Is there a complete gap above band 1 of a centred rectangular lattice with plane group c2mm?

An atom in the infinite continuum has H = −∇² + V with

V = 1.5 cos x cos y + 0.6 cos x cos 3y.

The coordinates are the phases bᵢ·r of the conventional cell's reciprocal basis, so ∇² = ∂x² + 0.75∂y², with energies in units of ħ²b₁²/2m. Reciprocal vectors G = (h, j) have integer entries with h + j even, and |G|² = h² + 0.75j². Bound Δ = min E₂(k) − max E₁(k), over the whole Brillouin zone of the primitive cell.

Bounds are rounded outwards (lower ones down, upper ones up), and squared distances are rounded up. Percentages and bounds on Δ come from the printed numbers, unless marked “before rounding” or “by slope”.

Term by term, V ≥ v = −(1.5×1 + 0.6×1) = −2.1.

Symmetry and time reversal leave 1/4 of the zone, a quadrilateral with corners Γ = (0, 0), (0, 1), (7/8, 0) and (1/8, 1), where |k|² ≤ 49/64. Plane waves up to a cutoff give upper bounds. On the rest H(k) ≥ d(G) = (|G| − |k|max)² − 2.1. If every d exceeds 1.6, subtracting Σ V|G⟩⟨G|V/(d − 1.6) over them (Schur) gives a lower matrix, whose levels below 1.6 are lower bounds at every k. Where a coarse search puts the edges, the two matrices give:

G² up to | waves | least d | E₁ at (0, 1) | E₂ at (1/2, 1/2)
4 | 9 | (√7 − 0.875)² − 2.1 ≈ 1.0 | ≤ 0.051, no lower bound | ≤ 0.651, no lower bound
12 | 23 | (√15.75 − 0.875)² − 2.1 ≈ 7.5 | [−0.0235, −0.0178] | [0.6257, 0.6284]
27 | 47 | (√27.75 − 0.875)² − 2.1 ≈ 17.2 | [−0.021428, −0.021384] | [0.626853, 0.626870]

With 47 waves, the symmetry points and corners show that Δ ≤ 0.627 + 0.022 = 0.649:

k | levels for V = 0 | E₁ | E₂
Γ | 0, 7/4 (×4) | [−0.330, −0.329] | [1.548, 1.549]
(1/2, 1/2) | 7/16 (×2) | [−0.168, −0.167] | [0.626, 0.627]
(0, 1) | 3/4 (×2) | [−0.022, −0.021] | [0.714, 0.715]
(7/8, 0) | 0.77 (×3) | [−0.034, −0.033] | [0.729, 0.730]

In between, use that H(k) − |k|² is affine in k. Cut the domain into six cells and freeze the lowest state of each centre. Its energy is at least E₁ and convex in k, so the corners prove E₁ ≤ 0.126, as the worst cell keeps the better bound that the same test gave on a larger cell, from which it was cut:

corners | top Ritz value there | bound kept from a larger cell
Γ, (0, 1), (1/16, 1/2) | −0.244, 0.210, −0.202 | 0.126 on Γ, (0, 1), (1/8, 1)
Γ, (7/16, 0), (1/2, 1/2) | −0.270, −0.198, −0.027 | –
Γ, (1/2, 1/2), (1/16, 1/2) | −0.271, −0.026, −0.189 | –
(1/16, 1/2), (0, 1), (1/8, 1) | −0.083, 0.031, 0.023 | –
(1/16, 1/2), (1/2, 1/2), (1/8, 1) | −0.129, −0.107, 0.087 | –
(7/16, 0), (7/8, 0), (1/2, 1/2) | −0.148, 0.075, −0.097 | –

For E₂, cut the domain afresh, and in each cell add to the lower matrix a large multiple of the projector on the centre's lowest state. That has rank one, so the least eigenvalue μ is still at most E₂. For any point c, μ − |k − c|² is concave in k, so its least value at the corners bounds the whole cell. With rounded entries this gives E₂ ≥ 0.518, as the worst cell keeps the better bound that the same test gave on a larger cell, from which it was cut:

corners | μ there | c | squared distance to c | least difference | bound kept from a larger cell
Γ, (0, 1), (1/8, 1) | 1.423, 0.586, 0.589 | (0.05, 1) | 0.753, 0.003, 0.006 | 0.583 | –
Γ, (1/4, 1/4), (1/16, 1/2) | 1.547, 0.923, 0.938 | (0.17, 0.35) | 0.121, 0.014, 0.029 | 0.909 | –
Γ, (7/16, 0), (1/2, 1/2) | 1.520, 0.985, 0.493 | (1/2, 1/2) | 0.438, 0.192, 0 | 0.493 | 0.518 on Γ, (7/8, 0), (1/2, 1/2)
(1/16, 1/2), (1/2, 1/2), (1/8, 1) | 0.880, 0.606, 0.621 | (0.32, 0.74) | 0.110, 0.076, 0.089 | 0.530 | –
(1/4, 1/4), (1/2, 1/2), (1/16, 1/2) | 0.916, 0.549, 0.943 | (1/2, 1/2) | 0.110, 0, 0.192 | 0.549 | –
(7/16, 0), (7/8, 0), (1/2, 1/2) | 0.939, 0.700, 0.597 | (0.63, 0.33) | 0.119, 0.142, 0.039 | 0.558 | –

Conversely, E₁ ≥ −0.021428 at (0, 1) and E₂ ≤ 0.626870 at (1/2, 1/2), so Δ ≤ 0.648298. The slack is the distance to that, as a share of its size. Now bisect the worst cell repeatedly, each half keeping its parent's bound if that is better. Here the corner values and distances aren't rounded. For comparison, the last column uses only that √(E + 2.1) has slope at most 1 in k, with at least as many cells.

cells | max E₁ ≤ | min E₂ ≥ | Δ ≥ | slack | time | Δ ≥, by slope
2 + 2 | 0.250 | 0.242 | −0.008 | 101% | 6 ms | −2.774
6 + 6 | 0.126 | 0.518 | 0.392 | 40% | 25 ms | −1.524
24 + 24 | −0.008 | 0.619 | 0.627 | 3.3% | 0.1 s | −0.242
100 + 100 | −0.021384 | 0.626852 | 0.648236 | 0.0096% | 0.5 s | 0.339

So 0.648236 ≤ Δ ≤ 0.648298, and the gap is complete. Before rounding, the cutoff's uncertainty in the two levels behind the upper bound makes up nearly all of this interval. Discarding the cells whose bounds rule them out puts the maximum within 0.063 of (0, 1) and the minimum within 0.055 of (1/2, 1/2), up to symmetry, so the gap is indirect.

The same proof at other depths gives:

V scaled by | max E₁ | min E₂ | Δ
0.25 | [0.639, 0.640] | [0.518, 0.519] | [−0.122, −0.120]
0.5 | [0.443, 0.444] | [0.574, 0.575] | [0.130, 0.132]
0.75 | [0.220, 0.221] | [0.607, 0.610] | [0.386, 0.390]
1 | [−0.021428, −0.021384] | [0.626852, 0.626870] | [0.648236, 0.648298]

The gap opens between 0.25 and 0.5 times this depth.